Delsarte–Yudin bounds for 31 particles on the sphere S² with the soft-core repulsion 1/(1 + (r/0.8)⁶)

N = 31 classical particles lie on the unit sphere in ℝ³, and r is the chord between two. The energy E sums 1/(1 + (r/0.8)⁶) over all 465 pairs, and E₀ is its minimum. Particles may coincide.

Bounds are rounded outwards (lower ones down, upper ones up). Gaps and the slack on the trial come from the printed bounds, and shares of the slack are rounded so that they add up.

Write 1/(1 + (r/0.8)⁶) as f(t), with t = x·y = 1 − r²/2. The zonal polynomials of S² are P₁ = t, P₂ = (3t² − 1)/2, P₃ = (5t³ − 3t)/2, P₄ = (35t⁴ − 30t² + 3)/8, P₅ = (63t⁵ − 70t³ + 15t)/8, … By the addition theorem, each structure factor S_k = 1 + (2/31) Σ_pairs P_k(t) is a sum of squares. For h = Σ c_k P_k,
E = 480.5 c₀ − 15.5 h(1) + Σ_pairs (f − h) + 15.5 Σ_(k≥1) c_k S_k,
so E₀ ≥ 480.5 c₀ − 15.5 h(1) if h ≤ f and c₁, c₂, … ≥ 0. Numerically f = 0.191 + 0.413 P₁ + 0.377 P₂ + 0.197 P₃ + 0.0199 P₄ − 0.0777 P₅ − 0.0919 P₆ − 0.0587 P₇ + … The negative P₅ term rules out h = f.

Linear programs find h, and interval arithmetic proves h ≤ f. The dual optimum (uncertified) gives a particle w partners at each contact point t, and its first negative S_k shows the least degree worth trying next.
degree | t (w) with w ≥ 0.01 | f(t) | lower bound | next S_k ≤ −0.002 (k ≤ 30) | seconds
1 | −0.033 (30) | 0.029 | 13.4 | S₂ = −14 | 0.03
2 | −1 (7.5), 0.287 (22.5) | 0.004, 0.083 | 29.4 | S₃ = −15 | 0.05
3 | −0.611 (14.3), 0.468 (15), 1 (0.72) | 0.008, 0.179, 1 | 54.39 | S₄ = −7.7 | 0.04
4 | −1 (2.1), −0.52 (12), 0.385 (13.9), 1 (2) | 0.004, 0.009, 0.123, 1 | 58.83 | S₇ = −3.0 | 0.04
7 | −0.95 (2.8), −0.492 (11.5), 0.39 (13.8), 1 (1.9) | 0.004, 0.01, 0.126, 1 | 58.92 | S₈ = −2.3 | 0.05
9 | −0.995 (1.6), −0.696 (4.6), −0.422 (8.2), 0.392 (13.6), 1 (1.9) | 0.004, 0.007, 0.011, 0.127, 1 | 59.02 | S₁₄ = −0.87 | 0.06
14 | −1 (1.5), −0.902 (0.32), −0.687 (4.5), −0.42 (8.1), 0.392 (13.6), 1 (1.9) | 0.004, 0.005, 0.007, 0.011, 0.127, 1 | 59.02 | S₂₃ = −0.046 | 0.08
23 | −1 (1.5), −0.898 (0.32), −0.687 (4.5), −0.42 (8.1), 0.392 (13.6), 1 (1.9) | 0.004, 0.005, 0.007, 0.011, 0.127, 1 | 59.02 | – | 0.09

The best of 300 descents puts the particles on 12 sites, to within r = 0.02: 7 sites holding 3 and 5 sites holding 2. Between sites t runs from −0.998 to 0.542. Its S_k start 0.045, 0.017, 0.044, 0.054, 1.2, 12, 0.30. Its verified energy gives 59.02 ≤ E₀ ≤ 60.10. Random positions average 89.01, so the correlation energy (the amount that the upper bound saves) is 28.91. Relative to the correlation energy, the gap is 162% at degree 1, 106% at 2, 20% at 3, 4.4% at 4, 4.1% at 7, 3.7% at 9, 3.7% at 14 and 3.7% at 23.

A short certificate is exactly
h = 0.1546 + 0.331 P₁ + 0.3 P₂ + 0.164 P₃ + 0.046 P₄ + 0.003 P₇,
with h ≤ f proved on 20 subintervals. It has h(1) = 0.9986 against f(1) = 1, so E₀ ≥ 58.80. Its slack on the trial is 1.30. From unrounded values, the S_k supply 37.1% of that, including S₁ (17.9%), S₂ (6.3%), S₃ (8.8%) and S₄ (3.0%). The table shares out the rest, assigning the trial's pairs to the nearest local minimum of f − h.
t | P₁, P₂, P₃, P₄, P₇ | f | h | pairs | share of slack
−0.916 | −0.916, 0.759, −0.547, 0.309, 0.296 | 0.0046 | 0.0043 | 39 | 3.6%
−0.485 | −0.485, −0.147, 0.442, −0.265, −0.192 | 0.0099 | 0.0097 | 198 | 8.6%
0.391 | 0.391, −0.271, −0.437, −0.096, −0.037 | 0.1267 | 0.1266 | 202 | 47.9%
1 | 1, 1, 1, 1, 1 | 1.0000 | 0.9986 | 26 | 2.8%

The same h gives E₀ ≥ 0.0773N² − 0.4993N for every N.
N | lower | trial's sites × occupancy | upper
29 | 50.529 | 9×3 + 1×2 | 51.510
30 | 54.59 | 6×3 + 6×2 | 55.90
31 | 58.80 | 7×3 + 5×2 | 60.10
32 | 63.17 | 8×3 + 4×2 | 64.58
33 | 67.70 | 4×4 + 5×3 + 1×2 | 69.74

Must particles come close? If all pairs have r ≥ r₀, h ≤ f is only needed there, and degree 30 gives E ≥ 59.14 for r₀ = 0.05, E ≥ 59.59 for r₀ = 0.1 and E ≥ 61.46 for r₀ = 0.2. The last exceeds the upper bound, so every ground state has a pair with r < 0.2.